Diffusion coefficient of an exclusion process whose hops depend on four neighbours

Each site of an infinite chain is empty (0) or holds a particle (1). Strings of adjacent sites change at these rates:
001000 ⇌ 000100: 1 both ways
001001 ⇌ 000101: 1 both ways
001010 ⇌ 000110: 3 both ways
001011 ⇌ 000111: 1 both ways
011000 ⇌ 010100: 3 both ways
011001 ⇌ 010101: 1 both ways
011010 ⇌ 010110: 5 both ways
011011 ⇌ 010111: 3 both ways
101000 ⇌ 100100: 1 both ways
101001 ⇌ 100101: 1 both ways
101010 ⇌ 100110: 1 both ways
101011 ⇌ 100111: 3 both ways
111000 ⇌ 110100: 1 both ways
111001 ⇌ 110101: 3 both ways
111010 ⇌ 110110: 3 both ways
111011 ⇌ 110111: 1 both ways
In equilibrium the sites are independent, and 0, 1 have probabilities 1/3, 2/3. Particles are conserved, so there is no gap: if nothing else is conserved, hydrodynamics predicts that a wave of small wave number k relaxes at the rate Dk². Bound the Green–Kubo coefficient D.

Bounds are rounded outwards (lower ones down, upper ones up). Percentages come from the printed bounds, and the one after “at least” is rounded down.

The density is 2/3, and the particle number's variance per site is χ = 2/9. By the Varadhan–Spohn formula, Dχ is the infimum of ΣPc(d + δG)². The sum is over the forward moves, of probability P, rate c and particle displacement d, and δG is the change in any weighted count G of local patterns. G = 0 gives Dχ ≤ (2/729) + (4/729) + (4/729)(3) + (8/729) + (4/729)(3) + (8/729) + (8/729)(5) + (16/729)(3) + (4/729) + (8/729) + (8/729) + (16/729)(3) + (8/729) + (16/729)(3) + (16/729)(3) + (32/729) = 338/729, so D ≤ 169/81.

Upper bounds. Let N count a pattern, with * for any site. Scaling one count optimally removes b²/A, where b = ΣPc·d·δG and A = ΣPc·δG². For G = N(1**11) − N(11**1), the flux Pc, in units of 1/59049, splits by (d, δG) as (1, −2): 192, (1, −1): 5440, (1, 0): 18002, (1, 1): 3680, (1, 2): 64. The distinct gains from a pattern of up to 5 sites that contains no 0, alone or less its mirror image:
G | b | A | D ≤
N(1*11) | 16/2187 | 1168/6561 | 2.086
N(1**11) | −112/6561 | 0.3942 | 2.084
N(1*111) | −32/2187 | 0.1837 | 2.082
N(1*11) − N(11*1) | 32/2187 | 1456/6561 | 2.083
N(1**11) − N(11**1) | −224/6561 | 0.1718 | 2.056
N(1*111) − N(111*1) | −64/2187 | 0.1452 | 2.060
Together, N(1**11) − N(11**1), N(1*111) − N(111*1) and N(1*11) − N(11*1) have A = [[10144,4320,−4368], [4320,8576,5184], [−4368,5184,13104]]/59049 and b = (−224/6561, −64/2187, 32/2187). The weights −A⁻¹b = (−0.0618, 0.374, −0.235) remove b·A⁻¹b, and give D ≤ 2.032.

Lower bounds. Take other reversible rates a, of either sign, on the same moves, such that forward minus backward rates in a window equal h(window less its last site) − h(window less its first). Then ΣPa·δG = 0 for every G, and Cauchy–Schwarz gives Dχ ≥ (ΣPad)²/Σ(Pa²/c).
With each rule padded to 6 sites, take a = 1 for 001000→000100, 1 for 001001→000101, 3 for 001010→000110, 2 for 001011→000111, 3 for 011000→010100, 3 for 011001→010101, 4 for 011010→010110, 3 for 011011→010111, 1 for 101000→100100, 1 for 101001→100101, 3 for 101010→100110, 2 for 101011→100111, 2 for 111000→110100, 2 for 111001→110101, 3 for 111010→110110, 2 for 111011→110111. Then h = [**1**] + 2[**11*] − [**111] − 2[*1*1*] + [*1*11] + 2[*11**] − [*111*] + [11*1*] − [111**], where brackets test a pattern. So Dχ ≥ (14/27)²/(8134/10935), and D ≥ 135/83.

Optimizing over all patterns, or all such rates, within a window:
sites | independent choices of a | D ≥ | D ≤ | seconds
2 | – | – | 2.087 | <0.01
3 | – | – | 2.087 | <0.01
4 | – | – | 2.083 | <0.01
5 | – | – | 2.032 | 0.01
6 | 4 | 1.630 | 1.966 | 0.04
7 | – | – | 1.961 | 0.2
8 | 10 | 1.777 | 1.959 | 0.8
10 | 32 | 1.904 | – | 1

So 1.904 ≤ D ≤ 1.959, a width of 2.8% of the upper bound. The uncorrelated estimate G = 0 is too high by at least 6.5%. With the same rates at other densities (a on 8 sites, G on 7):
density | bound from G = 0 | D ≥ | D ≤
2/11 | 1.527 | 1.434 | 1.486
2/5 | 1.884 | 1.606 | 1.772
6/7 | 1.790 | 1.665 | 1.736
18/19 | 1.369 | 1.344 | 1.358